Freezing one spin at a time: a lower bound for a Möbius ladder with 4 rungs in the Hubbard model

The eight sites have one orbital each, and the 12 bonds are 1–2–…–8, 1–5, 1–8, 2–6, 3–7 and 4–8. The Hamiltonian is H = −t Σ hᵢⱼ + U Σ nᵢ↑nᵢ↓, where hᵢⱼ = Σσ (c†ᵢσ cⱼσ + h.c.) hops along a bond. Here t = 1 and U = 2, so energies are in units of t.

We bound E₀, the lowest energy of this finite lattice model with six electrons, from below using only 8×8 matrices.

Bounds are rounded outwards (lower ones down, upper ones up, after a tiny safety margin that can shift even round values), unless marked “about”. Gaps and percentages come from the printed numbers.

The one-electron levels are −3, −1 (twice), −0.414 (twice), 1 and 2.414 (twice), so six free electrons close a shell below a gap of 0.586. Minimizing the one-body part and the interaction separately gives about −10.00. From above, the best determinant found, which breaks spin symmetry with |n↑ − n↓| up to 0.34, gives −7.774 and a Lanczos vector of spin 0 over 3136 determinants gives E₀ ≤ −8.290, a correlation energy of 0.516.

Every multiplet has a state with three electrons of each spin. Write H = H↑ + H↓, where H↑ has the up spins' one-body terms and half of the interaction. The down electrons don't move in H↑ (a Falicov–Kimball model), so its minimum is found by freezing them on three sites, raising those by 1, and filling the lowest three levels. H↓ has the same minimum. There are 56 patterns, in 5 symmetry classes, and all were bounded in interval arithmetic in <0.01 s. A bond is cut if just one of its ends holds a frozen electron.

frozen on | equivalent patterns | bonds cut | moving electrons there | energy ≥
{1, 2, 3} | 8 | 5 | 0.42 | −4.2815
{1, 3, 6} | 8 | 9 | 0.52 | −4.2314
{1, 2, 4} | 16 | 7 | 0.57 | −4.2077
{1, 3, 5} | 8 | 7 | 0.52 | −4.1650
{1, 2, 5} | 16 | 5 | 0.72 | −4.0762

With {1, 2, 3} frozen, the filled levels are −2.705, −0.844 and −0.732, and the next is 0.000. No pattern cuts fewer than its five bonds. Before rounding, the filled levels add up to the table's first energy, so E₀ ≥ 2×(−4.2815) = −8.5630. That closes 84% of the distance from −10.00 to the upper bound and leaves 53% of the correlation energy. A term Σ wᵢ(nᵢ↑ − nᵢ↓) can be moved from one half to the other, but all sites are equivalent and the bound is concave in w, so that gains nothing. For other U and electron numbers N the same steps give:

U | N | a lowest pattern at w = 0 | bonds cut | E₀ ≥ | E₀ ≤ (determinant)
−4 | 6 | {1, 3, 6} | 9 | −17.517 | −15.999
0.5 | 6 | {1, 2, 3} | 5 | −9.496 | −9.437
4 | 6 | {1, 2, 3} | 5 | −7.965 | −6.328
8 | 6 | {1, 2, 3} | 5 | −7.419 | −4.960
16 | 6 | {1, 2, 3} | 5 | −7.015 | −4.828
2 | 2 | {1} | 3 | −5.810 | −5.749
2 | 4 | {1, 5} | 4 | −7.628 | −7.285
2 | 8 | {1, 2, 4, 5} | 6 | −7.933 | −7.078
2 | 10 | {1, 2, 4, 5, 7} | 9 | −5.850 | −5.406
2 | 12 | {1, 2, 3, 4, 5, 6} | 4 | −0.905 | −0.656